Lower bounds from smaller clusters, for charges (+2, −3, +2, −1) of masses (10, 2, 1.5, 1) in a plane

Four point charges move in a continuous plane, with H = Σ pᵢ²/2mᵢ + Σᵢ<ⱼ qᵢqⱼ/rᵢⱼ and ħ = 1. Particles 1 to 4 have charges +2, −3, +2, −1 and masses 10, 2, 1.5, 1. E is the bottom of the spectrum, at zero total momentum. Labels such as 12 name groups of particles. Bound E by splitting H.

Bounds are rounded outwards (lower ones down, upper ones up). Gaps, and percentages of them, come from the printed numbers.

If H is split into pieces, E is at least the sum of their ground energies. An attraction −g/r with kinetic energy νk²/2, where the momentum k is conjugate to the separation, has the ground energy −2g²/ν. An isolated pair has ν = 1/mᵢ + 1/mⱼ:
attracting pairs | g | ν | energy alone
12 | 6 | 0.6 | −120
14 | 2 | 1.1 | −80/11
23 | 6 | 7/6 | −432/7
34 | 2 | 5/3 | −4.8

Drop the repulsions (13, 24) and divide each particle's kinetic energy equally among its attractions. Rounded down, the pairs get ν₁₂ = 0.3; ν₁₄ = 0.55; ν₂₃ = 7/12; ν₃₄ = 5/6, so E ≥ −2[36/0.3 + 4/0.55 + 36/(7/12) + 4/(5/6)] ≥ −387.58. Better, particle 1 gives all to 12; 2 gives all to 12; 3 gives all to 23; 4 gives 0.5 to 14 and 0.5 to 34. Then ν₁₂ = 0.6; ν₁₄ = ν₃₄ = 0.5; ν₂₃ = 2/3, and E ≥ −2[36/0.6 + 2 × 4/0.5 + 36/(2/3)] = −260.00.

At zero total momentum p₁ can be eliminated, and any combination Σcₙpₙ with cⱼ − cᵢ = 1 (and c₁ = 0) is conjugate to the separation of i and j. A semidefinite program picks
k₁₂ = p₂ + 0.437p₃ + 0.217p₄, ν₁₂ = 0.563
k₁₄ = 0.02p₂ + 0.059p₃ + p₄, ν₁₄ = 0.612
k₂₃ = −0.191p₂ + 0.809p₃ + 0.137p₄, ν₂₃ = 0.968
k₃₄ = −0.018p₂ − 0.18p₃ + 0.82p₄, ν₃₄ = 0.656
To three decimals, Σνk² is 0.599p₂² + 0.764p₃² + 1.098p₄² + 0.199p₂·p₃ + 0.199p₂·p₄ + 0.2p₃·p₄, and twice the kinetic energy is 0.6p₂² + 0.767p₃² + 1.1p₄² + 0.2p₂·p₃ + 0.2p₂·p₄ + 0.2p₃·p₄. Unrounded, the latter minus the former is positive semidefinite. So E ≥ −2[36/0.563 + 4/0.612 + 36/0.968 + 4/0.656] ≥ −227.54.

A triple can also keep part of a repulsion. Each takes a positive part of the kinetic form, which fixes its three ν (rounded here, with their shares of the isolated values; the rest of each is spent in triples that lack that pair). Its energy is at least inf (hφ)/φ for its Hamiltonian h and any φ > 0 (Barta). Here log φ is a polynomial of 255 terms in compactified distances, and Bernstein expansions verify the infimum. With optimized shares:
124: potential −0.84/r₁₂ − 2/r₁₄ + 1.86/r₂₄, with ν₁₂ = 0.08326 (14%), ν₁₄ = 0.46334 (42%), ν₂₄ = 0.39360 (26%). Its pair 14 alone would have −17.27, and the triple is above −17.457.
123: potential −5.16/r₁₂ − 5.34/r₂₃ + 4/r₁₃, with ν₁₂ = 0.5165 (86%), ν₂₃ = 0.9658 (83%), ν₁₃ = 0.5506 (72%). Its pair 12 alone would have −103.1, and the triple is above −113.862.
234: potential −0.66/r₂₃ − 2/r₃₄ + 1.14/r₂₄, with ν₂₃ = 0.1895 (16%), ν₃₄ = 1.1180 (67%), ν₂₄ = 0.5453 (36%). Its pair 34 alone would have −7.156, and the triple is above −7.268.
No attraction goes to 134. So E ≥ −17.457 − 113.862 − 7.268 ≥ −138.59.

From above, 200 correlated Gaussians give E ≤ −135.98, in ball arithmetic. Relative to that energy:
pieces | E ≥ | gap | seconds
pairs, equal shares | −387.58 | 185% | –
pairs, tuned shares | −260.00 | 91% | –
pairs, mixed momenta | −227.54 | 67% | 0.04
triples | −138.59 | 1.9% | 110
Thus −138.59 ≤ E ≤ −135.98, from the row for triples. Triples close 97% of the gap that pairs leave.

The rest is uncertified. The triples' own trial energies add up to −137.59, so up to about 38% of their gap comes from bounding them, and the rest from the splitting. With the repulsions dropped, the best triples would give about −221. In the Gaussian state the repulsion is 40.0 (13) and 9.84 (24), or 54% of the pairs' gap of 91.56. Each triple's mean in that state exceeds its bound. The last column is the loss, relative to |E|, of the best splitting without that triple and its copies.
triple | mean | excess, over all copies | loss without it
124 | −16.592 | 0.865 | 4.2%
123 | −113.020 | 0.842 | 46%
234 | −6.373 | 0.895 | 3.2%

The relaxations' optimal ⟨1/r⟩, beside the Gaussian state's:
pairs | coupling | pairs' optimum | triples' optimum | Gaussians
12 | −6 | 42.6 | 38 | 38.7
13 | +4 | dropped | 9.8 | 10.0
14 | −2 | 13.1 | 4.5 | 3.40
23 | −6 | 24.8 | 13 | 12.6
24 | +3 | dropped | 3.5 | 3.28
34 | −2 | 12.2 | 5.0 | 3.70